Young-diagram inequalities for an SU(3) strip with three sites, two triangles and two squares per cell

For each n ∈ ℤ, the sites aₙ, bₙ and cₙ have three states (colours), P swaps two sites, and

H = Σₙ [P(aₙ, bₙ) + P(aₙ, cₙ) + P(cₙ, bₙ₊₁) + P(aₙ, aₙ₊₁) + P(bₙ, bₙ₊₁) + P(bₙ, aₙ₊₁)].

Bound the ground-state energy per cell, e, in exact rationals.

Bounds and percentage ranges are rounded outwards (lower ends down, upper ends up), but values after ≈ are rounded to the nearest. The gap and percentages come from the printed bounds.

Averaged over n, let x = ⟨P(aₙ, bₙ)⟩, y = ⟨P(aₙ, cₙ) + P(cₙ, bₙ₊₁)⟩/2, z = ⟨P(aₙ, aₙ₊₁) + P(bₙ, bₙ₊₁)⟩/2 and u = ⟨P(bₙ, aₙ₊₁)⟩, so that e = x + 2y + 2z + u. A block here is two groups of sites, with one coupling inside each and one between them. The sum P(A) of all swaps in a group equals Σ(column − row) over the boxes of its Young diagram, which has at most three rows and is written by row lengths. The swaps across are P(A; B) = P(A ∪ B) − P(A) − P(B), and α⊗β → γ gives the diagrams of A, B and A ∪ B. A block's lowest level, averaged over its images under the lattice's symmetries, is a linear inequality on the means, and a linear program combines these.

Single bonds give x ≥ −1, y ≥ −1, z ≥ −1 and u ≥ −1, so e ≥ −1 − 2 − 2 − 1 = −6. Such blocks of three gain nothing in x, y, z and u alone.

Blocks of four sites:
- P(a₁, b₂; b₁, c₁) is least for [11]⊗[2] → [211], at −2 + 1 − 1 = −2, tied with [2]⊗[11] → [211] and [2]⊗[2] → [22], so x + 2y + z ≥ −2 (the last optimum had −4).
- P(b₁, a₃; a₂, b₂) is least for [11]⊗[2] → [211], at −2 + 1 − 1 = −2, tied with [2]⊗[11] → [211] and [2]⊗[2] → [22], so z + u ≥ −1 (was −2).
Then e = (x + 2y + z) + (z + u) ≥ −2 − 1 = −3. An optimal point is x = −3/4, y = −1/2, z = −1/4, u = −3/4. Such blocks of five or six gain nothing in x, y, z and u alone.

Bring in the uncoupled p = ⟨P(aₙ, bₙ₊₁)⟩, which must cancel in the end:
- P(a₁, b₁, b₂, c₂, a₃; a₂) is least for [32]⊗[1] → [321], at 0 − 2 = −2, tied with [41]⊗[1] → [411], so x + y + 2z + u ≥ −2 (was −5/2).
- P(a₁, b₁, c₁, a₃; b₂) is least for [22]⊗[1] → [221], at −2 − 0 = −2, tied with [31]⊗[1] → [311], so y + z + u + p ≥ −2.
- 2P(a₁, b₂; c₁) − P(a₁, b₂) is least for [11]⊗[1] → [111], at 2(−3 + 1) − (−1) = −3, tied with [2]⊗[1] → [21], so 4y − p ≥ −3.
Then e = (1/6)(x + 2y + z) + (5/6)(x + y + 2z + u) + (1/6)(y + z + u + p) + (1/6)(4y − p) ≥ −1/3 − 5/3 − 1/3 − 1/2 = −17/6 ≈ −2.8333. An optimal point is x = 0, y = −5/6, z = −1/3, u = −1/2, p = −1/3.

Bring in the uncoupled q = ⟨P(bₙ, cₙ) + P(cₙ, aₙ₊₁)⟩/2, which must cancel in the end:
- 3P(b₁, c₁, a₂; a₁, b₂) + P(b₁, c₁, a₂) + 3P(a₁, b₂) is least for [21]⊗[11] → [221], at 3(−2 − 0 + 1) + 0 + 3×(−1) = −6, tied with [21]⊗[2] → [221] and [3]⊗[11] → [311], so 6x + 6y + 6z + u + 3p + 2q ≥ −6.
- P(a₁, b₁, c₂, a₃; a₂) is least for [22]⊗[1] → [221], at −2 − 0 = −2, tied with [31]⊗[1] → [311], so y + 2z + u ≥ −2.
- −2P(b₁, a₂; c₁) + P(b₁, a₂) is least for [11]⊗[1] → [21], at −2(0 + 1) + (−1) = −3, tied with [2]⊗[1] → [3], so u − 4q ≥ −3.
Then e = (5/9)(x + y + 2z + u) + (2/27)(6x + 6y + 6z + u + 3p + 2q) + (1/9)(y + 2z + u) + (2/9)(4y − p) + (2/9)(z + u) + (1/27)(u − 4q) ≥ −10/9 − 4/9 − 2/9 − 2/3 − 2/9 − 1/9 = −25/9 ≈ −2.7778. An optimal point is x = 0, y = −7/9, z = −2/9, u = −7/9, p = −1/9, q = 5/9.

All two-group blocks of up to six among seven consecutive sites (ordered a₁, b₁, c₁, a₂, …), with 12 unknowns, give e ≥ −2.7448 from 11 inequalities, a separate certificate that is not printed. The uncoupled p and q were picked with hindsight, by trying subsets of the means in this program's certificate.

From above, take products of antisymmetrized blocks. A swap is −1 inside one, and between blocks its mean is the chance of equal colours. Periods of 1, 2, 3 and 4 cells were searched.
- Single sites, repeated every three cells: give colour 1 to a₁, b₂, c₂, c₃, colour 2 to b₁, c₁, a₃ and colour 3 to a₂, b₃. Then x = 0, y = 0, z = 0 and u = 0, so e ≤ 0.
- Pairs, repeated every two cells: antisymmetrize a₁b₁ in colours {1, 2}, c₁b₂ in colours {1, 3} and a₂c₂ in colours {2, 3}. Then x = (−1 + 1/4)/2 = −3/8, y = (2×1/4 − 2×1)/4 = −3/8, z = 1/4 and u = 1/4, so e ≤ −3/8 = −0.375.
- Up to three sites, repeated every three cells: antisymmetrize a₁c₁ in colours {1, 2}, b₁a₂b₂ in a singlet, c₂b₃ in colours {1, 3} and a₃c₃ in colours {2, 3}. Then x = (1/3 − 1 + 1/4)/3 = −5/36, y = (−3×1 + 3×1/3)/6 = −1/3, z = (4×1/3 + 1/4 − 1)/6 = 7/72 and u = (−1 + 1/3 + 1/4)/3 = −5/36, so e ≤ −3/4 = −0.75.

Numerically, weighted clusters of 9 sites certify e ≥ −2.363 (1 s for the best cluster tried), and a matrix-product state of bond dimension 32 certifies e ≤ −1.850 (6 s). The gap between the rational bounds −2.7448 (from all two-group blocks) and −3/4 is 1.99, about 52% of the best upper bound's depth below the infinite-temperature energy of 2. By the numerical bounds, the rational lower bound's own error is 19 to 45% of that gap.

The matrix-product state has x = −0.408, y = −0.376, z = −0.191, u = −0.310, p = 0.777 and q = 0.467 (uncertified).

With coupling J on the u bonds, e = x + 2y + 2z + Ju. Keep to coupled pairs. Other blocks then matter too:
- P(a₁, c₂, a₃; a₂) is least for [21]⊗[1] → [211], at −2 − 0 = −2, so y + 2z ≥ −2.
- P(a₁, b₂, c₂, a₃; a₂) is least for [22]⊗[1] → [221], at −2 − 0 = −2, tied with [31]⊗[1] → [311], so x + y + 2z ≥ −2.

J | optimal x, y, z, u | e ≥
0 to 2/3 | 0, −2/3, −2/3, 0 | −8/3
2/3 to 4 | 0, −1, 0, −1 | −2 − J